Exactly solvable pieces for the spin-1/2 Heisenberg model on the J₁–J₂ honeycomb lattice, J = (1, 1)

Spins 1/2 sit on the infinite J₁–J₂ honeycomb lattice. Its 2D cell has two sites (A1, A2), and A2(−1,0) is A2 shifted by (−1,0) cells. Each cell's nine bonds form two symmetry classes:
class 1, J₁ = 1: A1–A2, A1–A2(−1,0), A1–A2(0,−1) (first neighbours, making a connected net)
class 2, J₂ = 1: A1–A1(1,0), A1–A1(0,1), A1–A1(1,−1), A2–A2(1,0), A2–A2(0,1), A2–A2(1,−1) (second neighbours, making separate nets)
H = Σ J Sᵢ·Sⱼ counts each bond once, with ħ = 1. Bound the ground-state energy per site, e.

Decimal bounds are rounded outwards (lower ones down, upper ones up). Gaps and percentages come from the printed numbers.

Let cₖ be the mean of ⟨S·S⟩ over class k. The classes have 3/2 and 3 bonds per site, so e = (3/2)c₁ + 3c₂. An operator inequality on a small piece, averaged over its symmetry copies, constrains c₁ and c₂ in any state. Minimizing e under such constraints gives a lower bound. A piece's sites are numbered as listed, and a sum of spins shares its letter with its quantum number.

Single bonds allow −3/4 ≤ c₁, c₂ ≤ 1/4, so e ≥ −27/8, with the optimum c = (−3/4, −3/4).

Stars.
(a) On the nine-arm star {A1, A2, A1(1,0), A1(−1,0), A1(0,1), A1(0,−1), A2(−1,0), A2(0,−1), A1(1,−1), A1(−1,1)}, K = S₂+…+S₁₀ and T = S₁+K give S₁·K = (1/2)T(T+1) − (1/2)K(K+1) − 3/8, with minimum −11/4 at (K, T) = (9/2, 4) (next −9/4 at (7/2, 3), then −7/4 at (5/2, 2)). Its bonds 1–2, 1–7, 1–8 (class 1) and 1–3, 1–4, 1–5, 1–6, 1–9, 1–10 (class 2) give 3c₁ + 6c₂ ≥ −11/4, which the last optimum's −27/4 violates.
By (a), e = (1/2)(3c₁ + 6c₂) ≥ −11/8, now at c = (−1/4, −1/3).

Simplices.
(b) On the triangle {A1, A1(1,0), A1(1,−1)}, T = S₁+S₂+S₃ gives S₁·S₂ + S₁·S₃ + S₂·S₃ = (1/2)T(T+1) − 9/8, with minimum −3/4 at T = 1/2 (next 3/4 at 3/2). Its three bonds of class 2 give 3c₂ ≥ −3/4, which the last optimum's −1 violates.
(c) The triangle {A1, A2, A1(1,0)} has the levels of (b). Its bonds 1–2, 2–3 (class 1) and 1–3 (class 2) give 2c₁ + c₂ ≥ −3/4, which the last optimum's −5/6 violates.
By (b) and (c), e = (3/4)(3c₂) + (3/4)(2c₁ + c₂) ≥ −9/16 − 9/16 = −9/8, now at c = (−1/4, −1/4).

Complete multipartite pieces gain nothing, as c = (−1/4, −1/4) still satisfies all 3 inequalities kept for these pieces, which aren't listed here.

Pieces with weighted inner bonds.
(d) On the 6-site piece {A1, A2, A1(1,0), A1(0,1), A2(−1,0), A2(0,−1)}, K = S₃+S₄, L = S₅+S₆, M = K+L and T = S₁+S₂+M give S₁·S₂ + S₁·M + S₂·M + S₅·S₆ + S₃·S₄ = (1/2)T(T+1) − (1/2)M(M+1) + (1/2)L(L+1) + (1/2)K(K+1) − 9/4, with minimum −9/4 at (K, L, M, T) = (0, 0, 0, 0), (0, 1, 1, 0) and (1, 1, 2, 1) (next −5/4), up to swapping like groups of sites. Its five class-1 and six class-2 bonds give 5c₁ + 6c₂ ≥ −9/4, which the last optimum's −11/4 violates.
(e) On the three-triangle windmill {A1, A1(1,0), A1(0,1), A1(−1,0), A1(−1,1), A1(0,−1), A1(1,−1)}, K = S₂+S₃, L = S₄+S₅, M = S₆+S₇, N = K+L+M and T = S₁+N give 2S₁·N + S₆·S₇ + S₄·S₅ + S₂·S₃ = T(T+1) − N(N+1) + (1/2)M(M+1) + (1/2)L(L+1) + (1/2)K(K+1) − 3, with minimum −13/4 at (K, L, M, N, T) = (0, 0, 1, 1, 1/2), (0, 1, 1, 2, 3/2) and (1, 1, 1, 3, 5/2) (next −9/4), up to swapping like groups of sites. Its nine bonds of class 2, counted with their weights, give 15c₂ ≥ −13/4, which the last optimum's −15/4 violates.
By (d) and (e), e = (3/10)(5c₁ + 6c₂) + (2/25)(15c₂) ≥ −27/40 − 13/50 = −187/200, now at c = (−19/100, −13/60).

Trial states give upper bounds.
Point the spins in a plane, with A1 at 0°, A2 at 45°, and turn them by 150° and 240° per cell along the two axes. Then c₁ = (1/12)cos 45° + (1/12)cos 105° + (1/12)cos 165° and c₂ = (1/12)cos 90° + (1/12)cos 120° + (1/12)cos 150°, so e ≤ −0.4062.
Put A2 down and A1 up, reversing with each step along the second axis. Then 2 of 3 and 4 of 6 bonds are antiparallel, so c = (−1/12, −1/12) and e ≤ −3/8 = −0.375.
On each antiparallel bond, with i up and j down, now apply exp(−2iθ SˣᵢSʸⱼ), and write s = sin θ, u = cos θ. These gates commute, and a partner of spin S shortens a site's mean spin by u^(2S). Summing 2S over a site's partners gives m = 6. With g = uᵐ⁻¹, a gated bond's ⟨S·S⟩ is multiplied by gᵢgⱼ + s(gᵢ + gⱼ), and any other's by u^(2S) for each partner that its ends don't share:
  c₁ = (1/12)u⁴ − (1/6)u¹⁰ − (1/3)su⁵
  c₂ = (1/12)u⁶ − (1/6)u¹⁰ − (1/3)su⁵
At s = 0.23, c ≈ (−0.1192, −0.1231) and e ≤ −0.5481.
Or isolate the octahedron {A1, A2(1,−1), A2, A1(1,−1), A1(1,0), A2(0,−1)}, repeated by (1,1) and (1,−2). Rotation-averaged ground states make all other bonds vanish. On {A1, A2(1,−1), A2, A1(1,−1), A1(1,0), A2(0,−1)}, K = S₁+S₂, L = S₃+S₄, M = S₅+S₆ and T = K+L+M give K·L + K·M + L·M = (1/2)T(T+1) − (1/2)M(M+1) − (1/2)L(L+1) − (1/2)K(K+1), with minimum −3 at (K, L, M, T) = (1, 1, 1, 0). So e ≤ (−3)/6 = −1/2 = −0.5.

Each row keeps the pieces above it, except in the last column. Gaps run from the exact fractions above to the −0.5481 of the gated state, relative to its magnitude.
pieces added | inequalities kept for these pieces (the strongest for each left side) | e ≥ | gap | e ≥ from these and single bonds
single bonds | 4 | −3.3750 | 516% | −3.3750
stars | 7 | −1.3750 | 151% | −1.3750
simplices | 3 | −1.1250 | 105% | −1.1250
complete multipartite pieces | 3 | −1.1250 | 105% | −1.5000
pieces with weighted inner bonds | 59 | −0.9350 | 71% | −0.9350
The last column also rests on:
  4c₂ ≥ −2, from equal weights on the square {A1, A1(1,0), A1(0,1), A1(1,−1)} (opposite corners first)
  4c₁ + 4c₂ ≥ −2, from equal weights on the square pyramid {A2, A1, A2(1,−1), A1(1,0), A2(0,−1)}
  for complete multipartite pieces, e = (3/8)(4c₂) + (3/8)(4c₁ + 4c₂) ≥ −3/4 − 3/4 = −3/2
Of the inequalities kept in all rows together, 65 aren't printed above, as no bound in the table needs them.

So −0.9350 ≤ e ≤ −0.5481. The gated state leaves slack 0.9154 in (d) and 1.4035 in (e). Multiplied by 3/10 and 2/25, that is 71% and 29% of the gap of 0.3869. With e ≤ −0.5481, single bonds and the lettered inequalities force −0.379 ≤ c₁ ≤ 0.068; −0.217 ≤ c₂ ≤ 0.007.

Varying J₂ alone also uses:
  9c₁ + 3c₂ ≥ −3, from weights 3 (1–2, 1–3, 1–4) and 1 (2–3, 2–4, 3–4) on the tetrahedron {A1, A2, A2(−1,0), A2(0,−1)}
  7c₁ + 4c₂ ≥ −9/4, from weights 3 (1–2) and 1 (1–3, 1–4, 1–5, 1–6, 2–3, 2–4, 2–5, 2–6) on the 6-site piece {A1, A2, A1(1,0), A1(0,1), A2(−1,0), A2(0,−1)}
The bound is then a broken line:
J₂ | optimal c | e ≥
0 to 1/6 | (−5/12, 1/4) | −5/8 + (3/4)J₂
1/6 to 2/7 | (−7/20, 1/20) | −21/40 + (3/20)J₂
2/7 to 3/5 | (−9/44, −9/44) | −27/88 − (27/44)J₂
3/5 to 2 | (−19/100, −13/60) | −57/200 − (13/20)J₂